Bounding an observable with 2-RDM conditions: 5 electrons in 5 orbitals of the radical cation of glyoxylic acid with its O4–C3–O5–H7 dihedral at 0°

C₂H₂O₃⁺, the radical cation of glyoxylic acid (SMILES O=CC(=O)O, with its heavy atoms numbered from the left), turned about its C3–O5 bond so that the dihedral O4–C3–O5–H7 is 0° (from 2°). Bond lengths in Å: O1–C2 1.15; C2–C3 1.75; O5–H7 0.98. We keep 5 electrons in 5 delocalized ROHF/6-31G orbitals of the doublet, named by their main parts, and freeze the other 32. Filled in the mean field: 1 = sp(O5→H7) + s(H7), 2 = p(O1) − sp(C2) − sp(C3). Half filled: 3 = p(O1) + sp(C3). Empty: 4 = s(H7) − sp(C2) + sp(C3), 5 = sp(O5→H7) − s(H7) + sp(C3).

H = Σ h_pq E_pq + ½ Σ (pq|rs)(E_pq E_rs − δ_qr E_ps), where E_pq = a_p†a_q + b_p†b_q, and a and b annihilate up and down electrons. Our bounds are for this finite model, defined by these rounded integrals, with h_pq = h_qp, (pq|rs) = (qp|rs) = (rs|pq) and all others zero. Repulsion integrals under 15 were replaced by their mean field. All energies are in millihartree.
h11 = −2771, h22 = −2361, h33 = −1908, h44 = −1648, h55 = −1540, h12 = 7, h13 = 14, h14 = 41, h15 = −173, h23 = 9, h24 = −6, h25 = −8, h34 = −25, h35 = −4, h45 = −6
(11|11) = 831, (11|22) = 233, (11|33) = 189, (11|44) = 312, (11|55) = 654, (22|22) = 528, (22|33) = 427, (22|44) = 467, (22|55) = 232, (33|33) = 550, (33|44) = 337, (33|55) = 187, (44|44) = 501, (44|55) = 308, (55|55) = 600
(12|12) = 16, (14|14) = 24, (15|15) = 154, (23|23) = 117, (24|24) = 99, (34|34) = 55, (45|45) = 74
(11|12) = −69, (11|13) = 33, (11|15) = 119, (11|23) = −45, (11|24) = −37, (11|34) = 45, (11|45) = −112, (22|12) = 40, (22|13) = −21, (22|14) = −20, (22|15) = 20, (22|23) = −33, (22|24) = 55, (22|34) = −32, (22|45) = 84, (33|12) = 22, (33|15) = 15, (33|23) = 114, (33|34) = −75, (33|45) = 53, (44|12) = 31, (44|13) = −18, (44|14) = −26, (44|23) = −82, (44|25) = −17, (44|34) = 26, (44|35) = 20, (44|45) = 76, (55|12) = −50, (55|13) = 28, (55|14) = 21, (55|15) = 29, (55|23) = −44, (55|24) = −36, (55|34) = 43, (55|45) = −104
(12|45) = 30, (13|45) = −18, (14|15) = −43, (14|45) = −27, (15|25) = −22, (15|35) = 16, (15|45) = 17, (23|34) = −49, (23|35) = −16, (23|45) = −18, (24|25) = 26, (24|34) = −49, (25|34) = −15, (34|35) = 15, (35|45) = 16

We want two-sided bounds on A = d5, the probability that orbital 5 is doubly occupied, in the lowest doublet. Which conditions matter for it? The variational 2-RDM (two-electron reduced density matrix) lower bound, or bootstrap, is a semidefinite program. Its unknowns are the one- and two-body moments (expectation values), and it minimizes ⟨H⟩ under conditions that the true state meets. The moments that it finds, the minimizer, need not be those of any state. They can be taken real, and averaged over spin rotations. For an open shell, averaging over rotations makes the program smaller but the bound weaker. We start with the sum rules ⟨N⟩ = 5, ⟨E_pq N⟩ = 5⟨E_pq⟩ and ⟨S²⟩ = ¾, and with ⟨O†O⟩ ≥ 0 for every O that removes two electrons (the P condition), adds two (Q) or moves one (G). To bound A, we minimize ⟨A⟩ or ⟨−A⟩ instead, with the ceiling ⟨H⟩ ≤ −8826.63, which is just above the energy of CI in the configurations 22100, 21110, 20120, 02102, 21020, 22010, 02111, 21101, 20111, 11102, 22001 and 21011. We build several such CI states with the help of the exact eigenvector, and pick one with a small error. At each step we try further conditions, going on to larger ones, up to a limit, if none gains much. We shortlist them by their results, and from that list keep the cheapest that narrows the range at least three quarters as much as the best. Tables also give the gain in the energy bound.

For orbital 1, say, α1 = a1†a1, β1 = b1†b1, α1′ = 1 − α1, n1 = E11, m1 = 2 − n1, q1 = n1 − 1, S1 is its spin, and z1, s1 and d1 project on zero, single and double occupation. A configuration lists the number of electrons in each orbital. We compare with a trial state, here the lowest doublet eigenvector, at −8827.673. Its main configurations, with their weights rounded down, are 22100 97.6%, 21110 0.75%, 20120 0.50%, 02102 0.47%, 21020 0.16%, 22010 0.15%. Numbers are computed in floating point unless they are called proved. Proved bounds are rounded outwards. Unproved energies and gains can be off by 1 in their last digit, as we round them so that they add up. Working uses the printed numbers, an expectation value given without working uses the unrounded moments, and a 0 may be a small number rounded.

The trial state has ⟨A⟩ = 0.00525. Adding λA to H, made Hermitian, would change its energy by λ⟨A⟩ − ½χλ² to second order, with χ = 0.00472 per hartree. So actual states with a small extra energy g can shift ⟨A⟩ by about √(2χg). P, Q and G bound the energy by −8831.383, which is g = 4.753 below the ceiling, and that suggests a range of ±0.00670. Diagonalizing H + λA for all λ shows that actual doublet states within that g shift it by −0.00456 and +0.00883 at most.

Step 1. The range is 0.00104 to 0.01722, a width of 0.01618. We always look at the end that is further from the trial state's value. Here that is the upper end, the minimizer of ⟨−A⟩. We show a few of the moments, rounded, in units of 10⁻⁴. We mostly pick ones that differ a lot from the trial state's, or that A or a test below depends on.
moment | meaning | trial state | minimizer
d5 | orbital 5 doubly occupied | 52 | 172
n5 | electrons in orbital 5 | 131 | 353
z1 | orbital 1 empty | 59 | 155
m1m2 | holes in orbital 1 times holes in orbital 2 | 6 | 439
S1·S3 | spin correlation of orbital 1 and orbital 3 | 0 | 68
S3·S5 | spin correlation of orbital 3 and orbital 5 | −2 | 46
E51² | a pair from orbital 1 to orbital 5 | −1389 | −2262
Against the trial state, the minimizer changes the terms of H that move no electrons by +28.75. Among the others, it saves most on moving a pair from orbital 1 to orbital 5 (−13.45).

To find the numbered tests, we scan thousands of simple inequalities at the minimizer, and pick a few that it breaks, favouring short ones with a large estimated gain. For contrast, we sometimes add one that it meets.

(1) Let T = S1 + S5, the spin of orbitals 1 and 5, and R = S − T. They must couple to spin ½, so T·S = ½(S² + T² − R²) is 0 if T² = 0, and otherwise has these ranges: T² = ¾, −¼ to ¾; T² = 2, −½ to 1. So T² − T·S ≥ 0.
⟨T·R⟩ = ⟨S1·S2 + S1·S3 + S1·S4 + S2·S5 + S3·S5 + S4·S5⟩ = −2 + 68 + 3 + (−2) + 46 + (−2) = 111
With T·S = T² + T·R, ⟨T² − T·S⟩ = ⟨−T·R⟩ = −111, which is impossible. The trial state gives 15.9.

(2) While orbital 1 holds one electron, the other orbitals have spin 0 or 1, to make ½ in all. Then S1·S = ½(S² + S1² − (S − S1)²) is ¾ or −¼. So S1·S ≤ ¾ s1.
⟨S1·S⟩ = ⟨¾ s1 + S1·S2 + S1·S3 + S1·S4 + S1·S5⟩ = ¾(16) + (−2) + 68 + 3 + (−2) = 79
⟨¾ s1 − S1·S⟩ = ¾(16) − 79 = −67, which is impossible. The trial state gives 2.7.

(3) An odd number of electrons in orbital 3 leaves a net spin. With Y = q3 and T = 2 S1 − S3, Y + 2Tz is odd, so its square is at least 1, and averaging over rotations gives 3Y² + 4T² ≥ 3.
⟨Y²⟩ = ⟨1 − s3⟩ = 10000 − 9934 = 66
⟨T²⟩ = ⟨3 s1 + ¾ s3 − 4 S1·S3⟩ = 3(16) + ¾(9934) − 4(68) = 7226.5
⟨3Y² + 4T² − 3⟩ = 3(66) + 4(7226.5) − 30000 = −896, which is impossible. The trial state gives 64.

Erdahl's T1 condition is ⟨O†O + OO†⟩ ≥ 0 for any sum O of products of three annihilators. The three-body terms cancel. T2 is like T1, but for products of a creator followed by two annihilators. T2′ extends T2 by letting each of its two squares add its own single annihilators, on any of the same orbitals, to O. Three sets in braces give the orbitals for each of O's three factors. Doublet or quartet limits O to that spin. The Brillouin conditions are ⟨[H, E_pq]⟩ = 0, which holds in any eigenstate.
A condition's cost is its number of Lagrange multipliers: one for an equation or inequality, and r(r + 1)/2 for each spin block with r rows, which makes 1000 for P, Q and G.
To search for good orbitals for a type of condition, we estimate the gains of many choices for the end that we look at, solve with up to three of the most promising, and list the best for that end. Other candidates may just take the orbitals of a numbered test. In all we solve with 10 conditions, and list 9.
condition | cost | energy gain | least ⟨A⟩ | greatest ⟨A⟩ | width
(2) alone | 1 | 0.337 | 0.00109 | 0.01663 | 0.01554
(3) alone | 1 | 0.210 | 0.00106 | 0.01681 | 0.01575
(1) alone | 1 | 0.383 | 0.00105 | 0.01592 | 0.01487
Brillouin conditions | 10 | 0.000 | 0.00117 | 0.01721 | 0.01604
(1) for every choice of orbitals | 10 | 0.422 | 0.00105 | 0.01590 | 0.01485
(3) for every choice of orbitals | 20 | 0.228 | 0.00107 | 0.01645 | 0.01538
T2′ on {1}†{3}{1,3} | 29 | 0.254 | 0.00106 | 0.01669 | 0.01563
quartet T1 | 55 | 0.997 | 0.00120 | 0.01521 | 0.01401
T1 on {1,4}{2,5}{3,4} | 126 | 0.816 | 0.00117 | 0.01541 | 0.01424
The Brillouin conditions close 0% of the energy gap, and 1% of the range. We keep quartet T1.

Step 2. We look at the upper end, the minimizer of ⟨−A⟩. The unit is now 10⁻⁵.
moment | meaning | trial state | minimizer
d5 | orbital 5 doubly occupied | 525 | 1521
z1 | orbital 1 empty | 588 | 1383
m1m2 | holes in orbital 1 times holes in orbital 2 | 55 | 3708
E32² | a pair from orbital 2 to orbital 3 | −25 | −526
E51² | a pair from orbital 1 to orbital 5 | −13891 | −21280

(4) An orbital that is empty or doubly occupied acts as a spin ½ (Anderson's pseudospin), which adding a pair flips. W = ¼[(n2 − 1)(n3 − 1) − (E23² + E32²)] is a product of the pseudospins of orbitals 2 and 3. It is ¼ or −¾ if neither is singly occupied, and otherwise 0. So W ≤ ¼(1 − s3).
⟨¼(1 − s3) − W⟩ = ⟨¼ − ¼ q3 − ¼ s3 + ¼ m2q3 + ½ E32²⟩ = 25000 − ¼(−390) − ¼(99583) + ¼(−118) + ½(−526) ≈ −91, which is impossible. The trial state gives 132.

(5) The spin of orbital 4 can couple to orbital 1 only while that holds one electron, and S1·S4 is −¾ in a singlet and ¼ in a triplet. So S1·S4 ≤ ¼ s1.
⟨¼ s1 − S1·S4⟩ = ¼(112) − 54 = −26, which is impossible. The trial state gives 14.3.

Braces limit O to some orbitals. We can ask that a few orbitals have a positive reduced density matrix, with only the electron numbers and spins that the other orbitals can complete. Its higher moments are new unknowns, shared with any other condition on those orbitals. The stability condition is ⟨[O†, [H, O]]⟩ ≥ 0 for every combination O of the E_pq, which keeps N and S and so can't lower the energy.
We solve with 17 conditions, and list 10.
condition | cost | energy gain | least ⟨A⟩ | greatest ⟨A⟩ | width
(4) alone | 1 | 0.025 | 0.00120 | 0.01512 | 0.01392
(5) alone | 1 | 0.005 | 0.00120 | 0.01519 | 0.01399
Brillouin conditions | 10 | 0.000 | 0.00131 | 0.01520 | 0.01389
density matrix of {1,4} | 15 | 0.027 | 0.00120 | 0.01514 | 0.01394
(4) for every choice of orbitals | 20 | 0.025 | 0.00120 | 0.01512 | 0.01392
T2′ on {2,3} | 81 | 0.091 | 0.00121 | 0.01500 | 0.01379
T2 on {2,4}†{2,4}{3,4} | 126 | 0.548 | 0.00149 | 0.01447 | 0.01298
T1 on {2,4}{3,4}{2,3,5} | 130 | 1.437 | 0.00192 | 0.01296 | 0.01104
quartet T2 on {1,4,5}†{1,4,5}{2,4,5} | 171 | 0.104 | 0.00121 | 0.01439 | 0.01318
stability condition | 325 | 0.000 | 0.00120 | 0.01521 | 0.01401
We keep T1 on {2,4}{3,4}{2,3,5}.

Step 3. We look at the upper end, the minimizer of ⟨−A⟩.
moment | meaning | trial state | minimizer
d5 | orbital 5 doubly occupied | 525 | 1296
z1 | orbital 1 empty | 588 | 1179
m1m2 | holes in orbital 1 times holes in orbital 2 | 55 | 2615
m1n4 | holes in orbital 1 times electrons in orbital 4 | 263 | 2848
E51² | a pair from orbital 1 to orbital 5 | −13891 | −19503

(6) An odd number of electrons in orbitals 1, 4 and 5 leaves a net spin. With Y = m1 − n4 − n5 + 1 and T = S1 − S4 + S5, Y + 2Tz is odd, so 3Y² + 4T² ≥ 3.
⟨Y²⟩ = ⟨1 + 3 m1 − n4 − n5 + 2 z1 + 2 d4 + 2 d5 − 2 m1n4 − 2 m1n5 + 2 n4n5⟩ = 100000 + 3(2465) − 2573 − 2690 + 2(1179) + 2(855) + 2(1296) − 2(2848) − 2(4725) + 2(2654) = 98954
⟨T²⟩ = ⟨¾ s1 + ¾ s4 + ¾ s5 − 2 S1·S4 + 2 S1·S5 − 2 S4·S5⟩ = ¾(108) + ¾(863) + ¾(98) − 2(82) + 2(−16) − 2(−2) ≈ 610
⟨3Y² + 4T² − 3⟩ = 3(98954) + 4(610) − 300000 = −698, which is impossible. The trial state gives 1975.

(7) W = S1·S2 − 3 S1·S4 vanishes unless orbital 1 has an unpaired electron. If only orbital 2 has one too, W ≥ −¾, and if only 4 has, W ≥ −¾. If both have, W is −½ in the quartet and ½ ± ½√13 in the doublets. So, rounding down, W ≥ −(11/8) s1.
⟨(11/8) s1 + S1·S2 − 3 S1·S4⟩ = (11/8)(108) + (−8) − 3(82) = −105.5, which is impossible. The trial state gives 57.

A triangle inequality says that the probabilities of an occupation pattern on three spin orbitals and of its opposite have a nonnegative sum.
We solve with 10 conditions, and list 8.
condition | cost | energy gain | least ⟨A⟩ | greatest ⟨A⟩ | width
(7) alone | 1 | 0.002 | 0.00192 | 0.01293 | 0.01101
(6) alone | 1 | 0.000 | 0.00192 | 0.01289 | 0.01097
Brillouin conditions | 10 | 0.026 | 0.00203 | 0.01290 | 0.01087
(6) for every choice of orbitals | 30 | 0.000 | 0.00192 | 0.01289 | 0.01097
T2′ on {1,4} | 81 | 0.007 | 0.00192 | 0.01288 | 0.01096
T1 on {1,2,4,5} | 220 | 0.491 | 0.00208 | 0.01131 | 0.00923
all triangle inequalities | 240 | 0.000 | 0.00192 | 0.01289 | 0.01097
stability condition | 325 | 0.000 | 0.00192 | 0.01296 | 0.01104
We keep T1 on {1,2,4,5}.

Step 4. We look at the upper end, the minimizer of ⟨−A⟩. The unit is now 10⁻⁴.
moment | meaning | trial state | minimizer
d5 | orbital 5 doubly occupied | 52 | 113
m1 | holes in orbital 1 | 123 | 227
n5 | electrons in orbital 5 | 131 | 242
E32 | an electron from orbital 2 to orbital 3 | 82 | 106
E51² | a pair from orbital 1 to orbital 5 | −1389 | −1880

(8) The spin of orbital 5 can't pair fully with orbitals 1, 3 and 4 at once. They have spin j ≤ 3/2, and its product with a spin ½ is at least −(j + 1)/2. So S5·(S1 + S3 + S4) ≥ −(5/4) s5.
⟨(5/4) s5 + S1·S5 + S3·S5 + S4·S5⟩ = (5/4)(16) + (−1) + (−1) + (−8) = 10, so it holds. The trial state gives 18.

(9) This tests the amplitude for moving an electron from orbital 2 to orbital 3 with the T1 operators u = a3b3a5, v = a2b3a5 and w = b2a3a5, writing (u,v) for ⟨u†v + vu†⟩.
(u,u) = ⟨α3β3α5 + α3′β3′α5′⟩ = ⟨½ − ½ q3 − ½ s3 + ½ q3n5⟩ = 5000 − ½(−35) − ½(9955) + ½(−26) = 27
(v,v) = ⟨α2β3α5 + α2′β3′α5′⟩ = ⟨¼ m2 + ¼ n5 − ¼ m2q3 − ¼ m2n5 + ¼ q3n5 − ⅓ S2·S3 + ⅓ S2·S5 − ⅓ S3·S5⟩ = ¼(237) + ¼(242) − ¼(−19) − ¼(194) + ¼(−26) − ⅓(−52) + ⅓(−1) − ⅓(−1) ≈ 87
(w,w) = ⟨β2α3α5 + β2′α3′α5′⟩ = ⟨¼ m2 + ¼ n5 − ¼ m2q3 − ¼ m2n5 + ¼ q3n5 − ⅓ S2·S3 − ⅓ S2·S5 + ⅓ S3·S5⟩ = ¼(237) + ¼(242) − ¼(−19) − ¼(194) + ¼(−26) − ⅓(−52) − ⅓(−1) + ⅓(−1) ≈ 87
(u,v) = ⟨−a3†a2 + a3†a2β3 + a3†a2α5⟩ = ⟨−½ E32 + ½ E32n3 + ⅙ E32n5 − ⅙ E52E35⟩ = −½(106) + ½(16) + ⅙(−9) − ⅙(11) ≈ −48
(u,w) = ⟨b3†b2 − b3†b2α3 − b3†b2α5⟩ = ⟨½ E32 − ½ E32n3 − ⅓ E32n5 − ⅙ E52E35⟩ = ½(106) − ½(16) − ⅓(−9) − ⅙(11) ≈ 46
(v,w) = ⟨−a2†b3†b2a3⟩ = ⟨⅔ S2·S3⟩ = ⅔(−52) ≈ −35
For O = 3u + v − w, (O,O) = 9(27) + 87 + 87 + 6(−48) − 6(46) − 2(−35) = −77, which is impossible. The trial state gives 106.

We solve with 21 conditions, and list 10. From a long list like this one we also drop some at random, but never the best of all for that end.
condition | cost | energy gain | least ⟨A⟩ | greatest ⟨A⟩ | width
(8) alone | 1 | 0.000 | 0.00208 | 0.01131 | 0.00923
T1 on {3}{5}{2,3} | 7 | 0.004 | 0.00208 | 0.01128 | 0.00920
Brillouin conditions | 10 | 0.017 | 0.00219 | 0.01124 | 0.00905
(9) for every choice of orbitals | 60 | 0.003 | 0.00208 | 0.01128 | 0.00920
T2′ on {1,3}†{3,4}{2,3,4} | 321 | 0.015 | 0.00208 | 0.01125 | 0.00917
T1 on {1,3}{3,4,5}{1,2,3,4} | 423 | 0.207 | 0.00218 | 0.01075 | 0.00857
T2 on {1,3,5}†{1,4,5}{1,4,5} | 423 | 0.008 | 0.00209 | 0.01105 | 0.00896
density matrix of {2,3,4,5} | 750 | 0.513 | 0.00237 | 0.00950 | 0.00713
all of T1 | 875 | 0.498 | 0.00242 | 0.01000 | 0.00758
T2 on {2,4,5}†{2,3,4}{3,4,5} | 1074 | 0.119 | 0.00214 | 0.01089 | 0.00875
We keep the density matrix of {2,3,4,5}.

For comparison, we add whole conditions to P, Q and G in place of ours.
condition | cost | energy gap | width | width with the Brillouin conditions too
all of T1 | 875 | 0.287 | 0.00758 | 0.00747
all of T2′ | 10455 | 0.024 | 0.00637 | 0.00618

For the member of the multiplet with Sz = S, which S₊ annihilates, instead of the average over rotations, P, Q and G alone would cost 2795 and leave an energy gap of 0.778.

For the conditions that we kept, the Lagrange multipliers write A and −A as constants plus terms with nonnegative expectation values (sum-of-squares certificates, too long to print). Rounding them and the trial state, checking in exact arithmetic and rounding the result outwards proves 0.00237 ≤ ⟨A⟩ ≤ 0.00950.